Lehmann's bounds on two ¹Σ⁺ levels of BeLiH⁶⁺ (line with spacings R and 3R/2, R = 1 bohr)

Two electrons move in the continuum around fixed nuclei: Li, H and Be lie on a line in that order, with spacings R and 3R/2, where R = 1. In atomic units Ĥ = h₁ + h₂ + 1/r₁₂, with h = −∇²/2 − 3/r_Li − 1/r_H − 4/r_Be. Energies omit the nuclear repulsion, 3/1 + 4/1.5 + 12/2.5 ≈ 10.467. The point group is C∞v, of whose rotations about the z axis only multiples of 45° are used to sort the states. In the sector ¹Σ⁺ (totally symmetric), the levels are E₀ ≤ E₁ ≤ …, with each multiplet counted once. Enclose the lowest few together.

Energy bounds are rounded outwards (lower ones and ρ down, upper ones up), and certified gaps are rounded up. The height above E₀ and its percentage come from the printed bounds.

The states of h below −2.05 are counted by the eigenvalues above 1 of its Birman–Schwinger kernel. Expanding that in 1518 Sturmians, with a bound on the rest, shows that eigenvalue number 18 is at most 0.959, so there are only 17: 7×σ + 4×π + δ. Gaussian orbitals |i⟩ approximate those, and 5×σ + 3×π more allow for correlation. Bounds on their residuals prove h ≥ Σ eᵢ|i⟩⟨i| − 2.05(1 − P), where P projects on all 28. These are the main ones used below, with their radius about the centre of charge, their mean inverse distance from each kind of centre (which shows where they sit) and their e:

orbital | √⟨r²⟩ | ⟨1/r_Li⟩ | ⟨1/r_H⟩ | ⟨1/r_Be⟩ | e
1σ | 1.19 | 0.40 | 0.68 | 3.99 | −9.878
2σ | 1.40 | 2.90 | 1.13 | 0.43 | −7.186
3σ | 1.02 | 0.97 | 1.49 | 0.88 | −4.895
4σ | 2.1 | 0.34 | 0.49 | 1.04 | −3.397
5σ | 1.7 | 0.81 | 1.00 | 0.80 | −3.103
6σ | 2.1 | 0.85 | 0.62 | 0.53 | −2.841

Without repulsion a configuration has its bare energy, the sum of its e. A state with an electron outside P is only known to lie above −9.878 − 2.05 = −11.928, a ceiling on every bound from these orbitals. Bazley's projection restores part of the repulsion: by Cauchy–Schwarz, 1/r₁₂ is at least the operator that is (Q r₁₂ Q)⁻¹ on a set Q of configurations and 0 elsewhere, so that replacement lowers every level.

Alone in Q, a configuration is lifted by 1/⟨r₁₂⟩, which is less than its true ⟨1/r₁₂⟩, while the others stay at their bare energies. The lowest few are:

sector | configuration | bare | ⟨r₁₂⟩ | bare + 1/⟨r₁₂⟩ | ⟨1/r₁₂⟩
¹Σ⁺ | (1σ)² | −9.878 − 9.878 = −19.756 | 0.5491 | −17.93 | 2.49
¹Σ⁺ | 1σ 2σ | −9.878 − 7.186 = −17.064 | 2.439 | −16.65 | 0.429
¹Σ⁺ | 1σ 3σ | −9.878 − 4.895 = −14.773 | 1.513 | −14.11 | 0.880
¹Σ⁺ | (2σ)² | −7.186 − 7.186 = −14.372 | 0.7592 | −13.05 | 1.81
¹Σ⁺ | 1σ 4σ | −9.878 − 3.397 = −13.275 | 1.402 | −12.56 | 1.00
¹Σ⁺ | 1σ 5σ | −9.878 − 3.103 = −12.981 | 1.911 | −12.46 | 0.811
¹Σ⁺ | 1σ 6σ | −9.878 − 2.841 = −12.719 | 2.659 | −12.34 | 0.517

That projection supplies a ρ ≤ Eₙ. Take the lowest n Ritz functions ψ of K correlated Gaussians, with upper bounds λ and residuals r = (Ĥ − λ)ψ. If their matrix of (Ĥ − x)(Ĥ − ρ) has k negative eigenvalues, then at least k levels lie between x and ρ, so Eₙ₋ₖ > x. That is Lehmann's bound. Even with half its kinetic energy, h is certified to stay above −21. So with T the electrons' kinetic energy and any s > 0, Ĥ + c ≥ (T + s)/2 for c = 42 + s/2. Dividing the product by Ĥ + c gives a weighted bound, in which (ρ + c)μ takes the place of ‖r‖² when x is near λ, for a certified μ ≥ 2⟨r|(T + s)⁻¹|r⟩. For comparison, "one by one" estimates the gap from applying that to single functions from the top down, each taking as its ρ the better of the result for the level above and Bazley's bound on it.

¹Σ⁺ has 12·13/2 (σ⊗σ) + 7·8/2 (π⊗π) + 1·2/2 (δ⊗δ) = 107 configurations. With Q made from the lowest orbitals:

orbitals | size of Q | E₀ ≥ | E₁ ≥ | E₂ ≥
1 | 1 | −17.935 | −17.064 | −14.773
2 | 3 | −17.935 | −16.654 | −14.773
3 | 6 | −17.915 | −16.645 | −14.081
5 | 7 | −17.913 | −16.645 | −14.079
8 | 13 | −17.877 | −16.644 | −14.077
12 | 25 | −17.860 | −16.642 | −14.036
17 | 39 | −17.853 | −16.642 | −14.027
22 | 71 | −17.755 | −16.640 | −14.005
28 | 107 | −17.648 | −16.639 | −13.984

Take n = 2, ρ = −13.984, s = 10 and c = 47. In brackets is each Ritz value's gap to its weighted lower bound, with both rounded outwards:

K | λ₀ | λ₁ | seconds
8 | −17.278 (2.626) | −16.469 (3.310) | 0.3
16 | −17.393 (0.537) | −16.598 (0.854) | 0.7
32 | −17.414 (0.072) | −16.626 (0.132) | 1.4
64 | −17.4177 (0.0075) | −16.6313 (0.0127) | 3.7
128 | −17.41801 (0.00064) | −16.63175 (0.00088) | 12
256 | −17.418036 (0.000062) | −16.63178 (0.00012) | 43

At K = 256, the certified gaps compare with the estimates from the matrix's diagonal alone:

level | ‖r‖²/(ρ − λ) | unweighted gap | μ(ρ + c)/(ρ − λ) | weighted gap | one by one
E₀ | 1.40/3.434036 ≈ 0.41 | 0.41 | 6.36×10⁻⁶·33.016/3.434036 ≈ 6.1×10⁻⁵ | 0.000062 | 0.00025
E₁ | 1.38/2.64778 ≈ 0.52 | 0.53 | 8.95×10⁻⁶·33.016/2.64778 ≈ 0.00011 | 0.00012 | 0.00011

level | leading configurations (uncertified) | best enclosure | height above E₀
E₀ | (1σ)² 97% | [−17.418098, −17.418036] | —
E₁ | 1σ 2σ over 99% | [−16.63190, −16.63178] | [0.786136, 0.786318] (±0.012%)